Temple's bound for H₆⁵⁺ as a 3-pointed star

Nuclei 1–3 (charge 1) are at height z = 0, 2.4 from the z axis, at azimuths 0°, 120° and 240°; nuclei 4–6 (charge 1) are at height z = 0, 4 from the z axis, at azimuths 60°, 180° and 300°. They are held fixed. An electron in ℝ³, at distances r₁, …, r₆ from them, has H = −½Δ − 1/r₁ − … − 1/r₆ in atomic units. We enclose its ground energy E from a trial function's mean ⟨H⟩ and variance σ².

Bounds are rounded outwards (lower ones down, upper ones up), and gaps come from the printed numbers. Each basis's ⟨H⟩ and Eckart's numerator are rounded up, and ρ and Eckart's denominator down.

The point group D₃h makes the sites within {1–3} and {4–6} equivalent. The distances, which the sums use unrounded, are
site | to 1 | to 2 | to 3 | to 4 | to 5 | to 6 | others' charge/distance, summed | ⟨H⟩ in its 1s orbital
1 | 0 | 4.16 | 4.16 | 3.49 | 6.4 | 3.49 | 1.21 | −1.71
4 | 3.49 | 3.49 | 6.4 | 0 | 6.93 | 6.93 | 1.02 | −1.52

The ground state has no node, so the group leaves it unchanged, and all trial functions below are invariant too. If ρ is at most the next level of that symmetry, then ⟨(H−E)(H−ρ)⟩ ≥ 0, so E ≥ ⟨H⟩ − σ²/(ρ − ⟨H⟩) once ⟨H⟩ < ρ. Birman–Schwinger with N Sturmian shells on each of the 6 sites and a bounded tail certifies these floors under the first three such levels:
N | lowest | second | third | time
2 | −3.56 | −3.56 | −2.42 | 20 ms
4 | −2.11 | −2.02 | −1.51 | 20 ms
6 | −1.89 | −1.62 | −1.27 | 30 ms
8 | −1.86 | −1.51 | −1.21 | 40 ms
12 | −1.84 | −1.46 | −1.19 | 0.2 s
19 | −1.835 | −1.446 | −1.184 | 4.4 s
So take ρ = −1.45.

As a first trial function u, add up
2e^(−0.08rᵢ²) + 10e^(−0.4rᵢ²) + 8e^(−2.5rᵢ²) for i = 1–3;
−e^(−0.08rᵢ²) + 4e^(−0.4rᵢ²) + 2e^(−2.5rᵢ²) for i = 4–6.
With T = −½Δ and V = T − H, normalized u has ⟨T⟩ = 0.376, ⟨V⟩ = 2.165, ‖Tu‖² = 0.660, 2⟨Tu,Vu⟩ = 2.679 and ⟨V²⟩ = 5.463. So ⟨H⟩ is in [−1.790, −1.789] and σ² = ‖Hu‖² − ⟨H⟩² ≈ 0.660 − 2.679 + 5.463 − 3.201, from unrounded integrals, is at most 0.244, which gives E ≥ −1.790 − 0.244/0.339 ≥ −2.51.

Now give each site Gaussians with exponents 0.02×2.5ʲ, j = 0–31 for s, 1–10 for p, 1–6 for d and 2–4 for f, and keep their combinations of that symmetry; the interval integrals take 5.9 s. Temple uses the Ritz vector, and Lehmann's bound is Temple's maximized over the basis, which grows in j or in angular momentum, whichever gives the smaller σ². The split is the percentage of σ² within 0.12 of a site, from 0.12 to 1.2, and beyond 1.2 (uncertified).
basis | size | ⟨H⟩ | σ² ≤ | split | Temple | Lehmann | its gap/(−E)
s, j≤3 | 8 | −1.756 | 0.243 | 32/51/17 | −2.56 | −2.41 | 36%
s, j≤6 | 14 | −1.801 | 0.191 | 74/15/11 | −2.35 | −2.22 | 23%
s, j≤10 | 22 | −1.803 | 0.0595 | 56/9/35 | −1.98 | −1.96 | 8.6%
s, j≤15 | 32 | −1.8031 | 0.0295 | 13/16/71 | −1.887 | −1.880 | 4.2%
sp, j≤15 | 52 | −1.8318 | 0.00695 | 47/12/41 | −1.851 | −1.848 | 0.88%
spd, j≤15 | 76 | −1.83341 | 0.00345 | 92/2/6 | −1.8425 | −1.8421 | 0.47%
spd, j≤20 | 86 | −1.83341 | 0.000659 | 55/12/33 | −1.8352 | −1.8349 | 0.081%
spd, j≤25 | 96 | −1.833416 | 0.000361 | 18/21/61 | −1.83436 | −1.83407 | 0.036%
spdf, j≤25 | 108 | −1.833477 | 6.99×10⁻⁵ | 53/13/34 | −1.83366 | −1.83363 | 0.0083%
spdf, j≤31 | 120 | −1.8334779 | 3.99×10⁻⁵ | 17/24/59 | −1.833582 | −1.833546 | 0.0037%
In the last row Temple's bound is 3.99×10⁻⁵/0.383 ≈ 0.00010 under ⟨H⟩, and beats the Sturmian floor −1.835.

Raising the top exponent from 18626 to 1.8×10⁶ divides σ² by 5.2 and lifts Temple's bound by 0.0073, while the unrounded ⟨H⟩ moves by 6×10⁻⁹. A missing cusp costs variance in proportion to (charge × ψ)² at the site. The best ψ has |ψ| = 0.27 at {1–3} and |ψ| = 0.091 at {4–6}, which, counting every site, predicts shares of 90% and 10%; within 0.12 of the sites, the row spd, j≤15 has 90% and 10%.

Leaving out some of the 120 functions moves the two unrounded bounds as follows:
left out | ⟨H⟩ rises by | Lehmann falls by
j>10 | 6.1×10⁻⁶ | 0.067
exponents up to 0.05 | 2.1×10⁻⁶ | 9.1×10⁻⁶
p | 0.0017 | 0.0093
d | 0.0014 | 0.0047
f | 6.2×10⁻⁵ | 0.00044
those on {1–3} | 0.075 | 0.046
those on {4–6} | 0.0073 | 0.0033

The second level's floor from N = 4, −2.02, is under E itself and can't serve as ρ. With ρ = −1.62 from N = 6, Temple's last gap would be 0.00019 in place of 0.00010. Ignoring symmetry, ρ couldn't exceed the first excited level, about −1.689 (uncertified), which would widen the gap at least 2.6-fold. Lehmann's method with two levels under ρ = −1.19 gives E ≥ −1.833518. Its floor for the second level of this symmetry, with the second Ritz value, puts that level in [−1.441271, −1.441185], which is [0.39220, 0.39234] above E. By Eckart's inequality, at most (⟨H⟩ − E)/(ρ − E) ≤ 4.1×10⁻⁵/0.383 ≤ 0.00011 of the last Ritz vector's squared norm lies outside the true state. Altogether −1.833518 ≤ E ≤ −1.8334779.